Consistent marginals for the spin-1 XXZ bond-alternating chain with single-ion anisotropy

Each cell n ∈ ℤ has spins aₙ and bₙ of length 1 (ħ = 1), and

H = Σₙ [aˣₙbˣₙ + aʸₙbʸₙ + 3 aᶻₙbᶻₙ + 1.5 (bˣₙaˣₙ₊₁ + bʸₙaʸₙ₊₁) + 4.5 bᶻₙaᶻₙ₊₁ − (aᶻₙ)² − (bᶻₙ)²].

Bound the ground-state energy per cell, e, by requiring a cluster's density matrix to look translation invariant.

Gaps and percentages come from the printed, rounded numbers, unless stated otherwise.

On the consecutive sites a₁, b₁, a₂, b₂ (written a₁…b₂), sharing each term equally among its copies gives

K = (1/2) (aˣ₁bˣ₁ + aʸ₁bʸ₁ + aˣ₂bˣ₂ + aʸ₂bʸ₂) + (3/2) (aᶻ₁bᶻ₁ + aᶻ₂bᶻ₂ + bˣ₁aˣ₂ + bʸ₁aʸ₂) + (9/2) bᶻ₁aᶻ₂ − (1/2) [(aᶻ₁)² + (aᶻ₂)² + (bᶻ₁)² + (bᶻ₂)²],

whose translates add up to H. The lowest sectors of K begin at −9.8439 for total Sᶻ = 0 (19 states), −8.003 for ±1 (16) and −7.269 for ±2 (10). So e ≥ −9.8439 (bounds are verified and rounded outwards). Averaged over translations, the true state has the same reduced density matrix (marginal) on a₁b₁ and a₂b₂, and minimizing ⟨K⟩ under that condition raises the bound to −9.7730. To see what matters, each row below requires one more operator to have the same mean on all its copies in the cluster. Each was picked for its gain and simplicity, from up to 13 tried at that step.

operator | copies' means in the previous optimal density matrix | e ≥ | part of the full gain so far
(aᶻₙ)² | 0.994, 0.963 | −9.8014 | 60%
(bᶻₙ)² | 0.968, 0.995 | −9.7730 | 100%

The multipliers of these conditions add terms that cancel between translates. Rounded, they give the certificate

K′ = 0.5 (aˣ₁bˣ₁ + aʸ₁bʸ₁) + 0.5 (aˣ₂bˣ₂ + aʸ₂bʸ₂) + 1.5 aᶻ₁bᶻ₁ + 1.5 aᶻ₂bᶻ₂ + 1.5 (bˣ₁aˣ₂ + bʸ₁aʸ₂) + 4.5 bᶻ₁aᶻ₂ + 1.25 (aᶻ₁)² − 2.25 (aᶻ₂)² − 2.25 (bᶻ₁)² + 1.25 (bᶻ₂)².

The lowest sectors of K′ begin at −9.77351 for total Sᶻ = 0, −9.578 for ±1 and −7.018 for ±2. So e ≥ −9.7736. The last row's −9.7730 uses the multipliers before rounding, in a separate certificate.

On a₁…a₃, equal shares give −9.8121, and equal marginals on a₁b₁a₂ and a₂b₂a₃ give −9.7564.

operator | copies' means in the previous optimal density matrix | e ≥ | part of the full gain so far | lost if only this row is dropped (from unrounded values)
aᶻₙbᶻₙ | −0.971, −0.948 | −9.7988 | 24% | 2%
aˣₙbˣₙ + aʸₙbʸₙ | −0.30, −0.13 | −9.7778 | 62% | 60%
aᶻₙaᶻₙ₊₁ | 0.951, 0.959 | −9.7644 | 86% | 1%
(aᶻₙ)² | 0.994, 0.978, 0.982 | −9.7584 | 96% | 13%
bˣₙaˣₙ₊₁ + bʸₙaʸₙ₊₁ | −0.239, −0.263 | −9.7572 | 99% | 2%

Rounded, the multipliers of these conditions give

K″ = 0.2 (aˣ₁bˣ₁ + aʸ₁bʸ₁) + 0.8 (aˣ₂bˣ₂ + aʸ₂bʸ₂) − 1.1 aᶻ₁bᶻ₁ + 4.1 aᶻ₂bᶻ₂ + 0.9 (bˣ₁aˣ₂ + bʸ₁aʸ₂) + 0.6 (bˣ₂aˣ₃ + bʸ₂aʸ₃) + 2.25 bᶻ₁aᶻ₂ + 2.25 bᶻ₂aᶻ₃ + 0.2 (aᶻ₁)² − 1.9 (aᶻ₂)² + 0.7 (aᶻ₃)² − 0.5 (bᶻ₁)² − 0.5 (bᶻ₂)² − 1.4 aᶻ₁aᶻ₂ + 1.4 aᶻ₂aᶻ₃.

The lowest sectors of K″ begin at −9.676 for total Sᶻ = 0, −9.75851 for ±1 and −9.040 for ±2. So e ≥ −9.7586. The last row's −9.7572 uses the multipliers before rounding, and the full −9.7564 uses all the conditions, in separate certificates.

Matrix-product states of bond dimension χ give e ≤ −9.7514 (χ = 2), −9.75445 (χ = 4) and −9.75449 (χ = 8 to 32). The best product state found has −9.50000, so the correlation energy is about 0.25449. The table's three lower bounds impose no condition, equal means for the terms of H, and equal marginals. The gap from the third to −9.75449 is given relative to the correlation energy.

best cluster tried of each length | states | no condition | terms of H | marginals | gap | time
a₁b₁a₂ | 27 | −9.871 | −9.857 | −9.857 | 40% | 0.3 s
a₁…b₂ | 81 | −9.8439 | −9.773 | −9.7730 | 7.3% | 0.1 s
a₁…a₃ | 243 | −9.8121 | −9.7570 | −9.7564 | 0.75% | 0.3 s
a₁…b₃ | 729 | −9.809 | −9.7556 | −9.75535 | 0.34% | 1 s

Hence −9.75535 ≤ e ≤ −9.75449. The lower bound comes from the marginals on a₁…b₃, by a separate certificate that is not printed. On a₁…b₃, operators outside H close 23% of the gap left at −9.7556.

uncertified mean | optimum on 4 spins | on 6 | trial state
aˣₙbˣₙ + aʸₙbʸₙ | −0.174 | −0.149 | −0.147
aᶻₙbᶻₙ | −0.957 | −0.964 | −0.965
bˣₙaˣₙ₊₁ + bʸₙaʸₙ₊₁ | −0.276 | −0.247 | −0.245
bᶻₙaᶻₙ₊₁ | −0.969 | −0.974 | −0.975
(aᶻₙ)² | 0.976 | 0.980 | 0.980
(bᶻₙ)² | 0.976 | 0.980 | 0.980

The optimum has entropy under 0.01 bits on a₁…b₂ but 1.26 on a₁b₁, a drop that no translation-invariant state can have. On a₁…b₃ the drop is 1.2 bits.

With coefficient g on O = (aᶻₙ)² + (bᶻₙ)², equal marginals within a₁…b₃ and freshly optimized trial states with χ ≤ 16 give:

g | e ≥ | e ≤ | product state | gap | ⟨O⟩ at the optimum | in the trial state
−0.25 | −8.2900 | −8.2884 | −8.0000 | 0.55% | 1.947 | 1.949
−0.5 | −8.7774 | −8.7761 | −8.5000 | 0.47% | 1.952 | 1.953
−1 | −9.75535 | −9.75449 | −9.50000 | 0.34% | 1.959 | 1.960
−1.5 | −10.73660 | −10.73599 | −10.50000 | 0.26% | 1.965 | 1.966
−2 | −11.72045 | −11.71999 | −11.50000 | 0.21% | 1.970 | 1.970